Rydberg blockade on an 11-site patch of the square lattice, at detuning Δ = 1

11 atoms sit on a square grid of spacing 1 (dots are empty):
  .  1  .  .  .
  2  3  4  5  6
  7  8  9 10  .
  .  .  . 11  .
A radius of 1.6 blockades 23 pairs: 1–2, 1–3, 1–4, 2–3, 2–7, 2–8, 3–4, 3–7, 3–8, 3–9, 4–5, 4–8, 4–9, 4–10, 5–6, 5–9, 5–10, 6–10, 7–8, 8–9, 9–10, 9–11, 10–11. No such pair may be doubly excited. In units of half the Rabi frequency, H = −Σ σˣᵢ − Δk on the allowed configurations, where k counts excited atoms and Δ = 1. Bound the lowest energy E₀.

Bounds, including those on Hψ/ψ, ⟨k⟩ and the cliques' levels, are rounded outwards (lower ones down, upper ones up). Widths come from the printed bounds.

Keeping the blockade only inside the cliques {1,4}, {2,3,7,8}, {5,6,10}, {9,11} enlarges the space, which can only lower the energy. Each clique is then a superatom whose drive grows as √size, with lowest level −(1 + √(1 + 4×4))/2 > −2.562, −(1 + √(1 + 4×3))/2 > −2.303 and −(1 + √(1 + 4×2))/2 = −2, so E₀ ≥ −2.562 − 2.303 − 2×2 = −8.865.

Off-diagonal elements are ≤ 0, so E₀ ≥ min Hψ/ψ for any ψ > 0 (Barta). The N(k) configurations with k excitations leave at most F(k) atoms free to be excited. Take ψ = 0.77ᵏ. Then Hψ/ψ (last column) is lowest for an excited set that leaves the most free:
k | N | such a set | its free atoms | F | −k/0.77 − k − 0.77F ≥
0 | 1 | {} | {1…11} | 11 | −8.47
1 | 11 | {6} | {1,2,3,4,7,8,9,11} | 8 | −8.46
2 | 32 | {6,11} | {1,2,3,4,7,8} | 6 | −9.22
3 | 27 | {1,5,11} | {7,8} | 2 | −8.44
4 | 7 | {1,5,7,11} | {} | 0 | −9.2
So this ψ gives E₀ ≥ −9.22. From above, ψ = 0.95ᵏ weights the rows by N×0.9025ᵏ ≈ 1, 9.93, 26.1, 19.8, 4.64. The unrounded weights give ⟨k⟩ ≥ 2.279, so E₀ ≤ −(1 + 2/0.95)⟨k⟩ ≤ −7.07.

Now let ψ be any function of k. Barta gives E₀ ≥ −8.8 if every ratio r(k) = ψ(k+1)/ψ(k) has F(k)r(k) ≤ 8.8 − k − k/r(k−1). Rounding each down:
  r(0) = 8.8/11 → 0.8
  r(1) = (8.8 − 1 − 1/0.8)/8 → 0.8187
  r(2) = (8.8 − 2 − 2/0.8187)/6 → 0.7261
  r(3) = (8.8 − 3 − 3/0.7261)/2 → 0.8341
and finally 8.8 − 4 − 4/0.8341 ≈ 0.0044 ≥ 0. This is a tridiagonal eigenproblem with squared off-diagonals (k+1)F(k) = 11, 16, 18, 8. Rayleigh's upper bound replaces F(k) by its mean (k+1)N(k+1)/N(k), giving 11, 2²×32/11 ≈ 11.6, 3²×27/32 ≈ 7.59, 4²×7/27 ≈ 4.15.

Or each excited atom brings its own factor:
atoms | neighbours | factor | true occupation ≈
6 | 6: {5,10} | 1.08 | 0.47
11 | 11: {9,10} | 1.08 | 0.59
1 | 1: {2,3,4} | 1.08 | 0.47
7 | 7: {2,3,8} | 0.77 | 0.38
2 | 2: {1,3,7,8} | 0.77 | 0.06
5 | 5: {4,6,9,10} | 0.77 | 0.16
8 | 8: {2,3,4,7,9} | 0.77 | 0.16
10 | 10: {4,5,6,9,11} | 0.31 | 0.01
3 | 3: {1,2,4,7,8,9} | 0.31 | 0.02
4 | 4: {1,3,5,8,9,10} | 0.77 | 0.12
9 | 9: {3,4,5,8,10,11} | 0.77 | 0.06
Of the 78 configurations, none is worse than the first of these three:
  none excited, all free: −3×1.08 − 6×0.77 − 2×0.31 ≥ −8.480
  {3,10} excited, none free: −2 − 2/0.31 ≥ −8.452
  {3,5,11} excited, none free: −3 − 1/0.31 − 1/0.77 − 1/1.08 ≥ −8.451
So E₀ ≥ −8.480, against −9.22 with one factor.

Barta's and Rayleigh's bounds, each optimized separately, with parameters counted after symmetry and widths relative to the 3.6147 that driving provably gains below −4:
  ψ(k), from the two tridiagonal eigenvalues (4 parameters): [−8.7992, −7.1679], 45%
  a factor per excited atom (11 parameters): [−8.4601, −7.5773], 24%
  × a function of k (14 parameters): [−8.1044, −7.5848], 14%
  × a factor per free atom (22 parameters): [−7.7174, −7.6123], 2.9%
  × pair factors at distance 2 in the blockade graph (38 parameters): [−7.6786, −7.6133], 1.8%
  eigenvector (all 78 configurations): [−7.6148, −7.6147]

Eigenvectors also give E₀ ≥ −7.0095 at Δ = 0.75 and −8.2705 at 1.25. By concavity in Δ, the ground state's ⟨k⟩ lies between 4(7.6147 − 7.0095) = 2.4208 and 4(8.2705 − 7.6147) = 2.6232.